A moment hierarchy for spins 3/2 on a polyhedron of 12 quadrilaterals and 6 hexagons

All 26 sites have spin s = 3/2. H = Σ J Sᵢ·Sⱼ over 42 bonds:
J = 1 on the path 1–2–…–17, the path 18–19–…–26, 1–14, 1–21, 2–22, 3–16, 4–24, 5–25, 6–11, 6–17, 7–25, 8–26, 9–19, 10–13, 12–15, 12–17, 14–18, 18–21, 20–23, 23–26
It has 4.5×10¹⁵ states and 12 site symmetries. Enclose its ground-state energy E₀.

Bounds are rounded outwards (lower ones down, upper ones up). Gaps and percentages come from the printed bounds.

Luttinger–Tisza. As a matrix, J + diag(μ) ⪰ 0 for μ = 3 on {1…5,7…11,13,15…20,22,24,26} and 4 on {6,12,14,21,23,25}. Then H + ½Σ μSᵢ² is a sum of squares, and E₀ ≥ −½Σ μ s(s+1) = −½(20×3×3.75 + 6×4×3.75) ≥ −157.50. With s² instead, unentangled states have ⟨H⟩ ≥ −94.50.

Or split H into solvable pieces and their symmetry images, and add up the minima. S(A) sums the spins on the sites A:
  S₆·S(5,7,11,17) ≥ −(3/2)×(6 + 1) = −10.5; likewise S₁₄·S(1,13,15,18) and S₂₃·S(20,22,24,26)
  S₁₂·S(11,13,15,17) ≥ −(3/2)×(6 + 1) = −10.5; likewise S₂₁·S(1,18,20,22) and S₂₅·S(5,7,24,26)
  S₂·S(1,3,22) ≥ −(3/2)×(9/2 + 1) = −8.25 [6 images]
So E₀ ≥ −3×10.5 − 3×10.5 − 6×8.25 = −112.5. Luttinger–Tisza's optimum would make S₆·S(5,7,11,17) ≈ −15.0, below its minimum.

Matrix-product states of spin 3 keeping 10, 30, 100 and 300 multiplets (100 s) certify E₀ ≤ −105.85, −107.45, −107.85 and −107.90. From below, minimize ⟨H⟩ over moments that obey ⟨O†O⟩ ≥ 0 for O in a growing span of operators, and two commutator conditions that any ground state meets. Quadratics are Sᵢ·Sⱼ, Sᵢ×Sⱼ and the symmetric traceless tensors SᵢᵃSⱼᵇ (also with i = j). Gaps are relative to the best trial energy, −107.90:
  the identity and the 26 spins, which is Luttinger–Tisza with the best μ (39 moments, <0.1 s): E₀ ≥ −157.50, gap 46%
  + quadratics on the 42 bonds (390 moments, 0.3 s): E₀ ≥ −110.07, gap 2.0%
  + quadratics on 114 pairs within distance 2 (1712 moments, 5 s): E₀ ≥ −108.88, gap 0.91%
  + ⟨[H, Sᵢ·Sⱼ×Sₖ]⟩ = 0 on connected sites (1712 moments, 5 s): no gain at this precision
  + ⟨[O†, [H, O]]⟩ ≥ 0 on bonds (1712 moments, 5 s): no gain at this precision
So −4.188 ≤ E₀/26 ≤ −4.150. Entanglement gains at least −94.5 + 107.9 = 13.4, and the enclosure's width, 0.98, is 7.3% of that.

The quadratics gain 48.62 in reaching −108.88. That bound falls to −113.19 (9% of the gain lost) without Sᵢ·Sⱼ, falls to −137.40 (59% of the gain lost) without Sᵢ×Sⱼ and barely changes without the tensors.

Uncertified mean ⟨Sᵢ·Sⱼ⟩ in the last relaxation (trial state in brackets), for 96 of the 325 pairs:
  distance 1: −2.68 (−2.65) on 12 pairs like 1–2, −2.53 (−2.51) on 12 pairs like 1–14, −2.56 (−2.55) on 12 pairs like 1–21, −2.59 (−2.57) on 6 pairs like 2–3
  distance 2: 2.05 (2.03) on 12 pairs like 1–3, 2.01 (1.99) on 6 pairs like 1–13, 2.02 (2.01) on 6 pairs like 1–15
  distance 3: −1.95 (−1.89) on 12 pairs like 1–4
  distance 4: 1.96 (1.86) on 6 pairs like 1–5
  distance 5: −1.91 (−1.83) on 12 pairs like 1–6
The pieces' gap of 4.3% arises as the trial state's unrounded correlations give S₆·S(5,7,11,17) ≈ −10.05 against −10.5, S₁₂·S(11,13,15,17) ≈ −10.19 against −10.5 and S₂·S(1,3,22) ≈ −7.86 against −8.25.

With ⟨H⟩ at most the trial energy, quadratics and commutators certify that in any ground state ⟨Sᵢ·Sⱼ⟩, averaged over the 12 pairs like 1–14, is in [−2.59, −2.41], below the unentangled limit −2.25. Likewise 6.6 ≤ S(S+1) ≤ 24.4, so the total spin is between 3 and 4. As no loop is frustrated, Lieb–Mattis does better, and gives exactly 3.